Glauber dynamics of the Ising antiferromagnet in a field on the diamond lattice

Every site of the diamond lattice (each site has 4 neighbours) has a spin + or −. A configuration's weight has a factor 2/3 per bond with equal spins and 3 per +. At rate 1 each site is redrawn given the rest. Bound the generator's least nonzero decay rate Δ, for all large periodic systems whose sides are multiples of 6 cells.

All bounds and ranges are rounded outwards (lower limits down, upper ones up). The percentage width comes from the printed bounds.

Dobrushin's bound. A one-site difference between two coupled copies heals at rate 1. It spreads to a neighbour no faster than its influence, the total variation by which it changes that neighbour's law. So Δ ≥ 1 − Σ influence. Throughout, outside neighbours are treated as independent, even if shared or adjacent, which only adds cases. A site's law, as one neighbour (the partner) changes, with one row for each value of its odds:
other neighbours | odds +:− without the partner | P(+) if the partner is +, − | influence
+++ | 8:9 | 16/43, 4/7 | 60/301
++− | 2:1 | 4/7, 3/4 | 5/28
+−− | 9:2 | 3/4, 27/31 | 15/124
−−− | 81:8 | 27/31, 243/259 | 540/8029
Here 1 − (4·60/301) gives Δ ≥ 61/301.

Pairs. Minus the generator is a sum H of projectors hₓ = 1 − (conditional average over site x), which commute unless adjacent, so H² ≥ H + Σ{h,h′} over bonds. Also {h,h′} ≥ −c(h + h′), with c the two sites' maximal correlation given the rest. The largest distinct values:
their odds without each other | joint weights | c²
8:9, 8:9 | [[64,108], [108,81]] | 6480²/(172·189·172·189) = 3600/90601
So the largest c equals the largest influence, and this gains nothing on Dobrushin.

The coefficient of h may depend on the other sites, which h leaves alone. An exact check shows {h,h′} + ah + a′h′ ≥ 0 with these a, listed by the site's odds without its partner, for partner +, −:
8:9 → 0.18, 0.23; 9:2 → 0.11, 0.21; 81:8 → 0.06, 0.18; 2:1 → 0.16, 0.24
Over its bonds, a site's a add up to 4·0.18 = 0.72 amid ++++; 0.23 + 3·0.16 = 0.71 amid +++−; 2·0.11 + 2·0.24 = 0.7 amid ++−−; 3·0.21 + 0.06 = 0.69 amid +−−−; 4·0.18 = 0.72 amid −−−−. The largest possible sum is 0.72, so Δ ≥ 0.28.

Clusters. A semidefinite program shares the products in H² among the bonds and the connected sets of k sites, so that each set's Σb{h,h′} + Σah is ≥ 0 for every boundary. Then Δ ≥ 1 − Σa, summed over the sets that contain a site.
k | shapes | boundary cases | Δ ≥ (each a constant) | Δ ≥ (each a depends on the neighbours) | unknowns in the latter | seconds
2 | 1 | 10 | 0.202 | 0.315 | 8 | 0.01
3 | 1 | 40 | 0.225 | 0.327 | 27 | 0.06
4 | 2 | 128 | 0.275 | 0.333 | 50 | 0.8
5 | 3 | 519 | 0.317 | 0.338 | 105 | 20
Without the positive products of non-neighbours, k = 5 gives 0.327.

Upper bound. Δ ≤ ⟨H²⟩/⟨H⟩ for any test function. Take Σεₓuₓ, with u = 1, −1 on +, − and ε alternating in sign. With dₓ = hₓuₓ, the ratio is 1 + 2Σ_bonds Re(ε*ε′)⟨dd′⟩/Σ_sites |ε|²⟨d²⟩. Each average lies between its extremes over all boundary conditions of a surrounding patch:
patch | ⟨d²⟩ | ⟨dd′⟩ | Δ ≤
8 sites (0.01 s) | 0.647 to 0.932 | 0.094 to 0.178 | 0.597
10 sites (0.02 s) | 0.656 to 0.925 | 0.095 to 0.176 | 0.590
14 sites (0.03 s) | 0.674 to 0.904 | 0.099 to 0.17 | 0.562
20 sites (0.5 s) | 0.7 to 0.878 | 0.105 to 0.159 | 0.522
Per cell, the last is 1 + (−8·0.105)/(2·0.878). So 0.338 ≤ Δ ≤ 0.522, a width of 35% of the upper bound.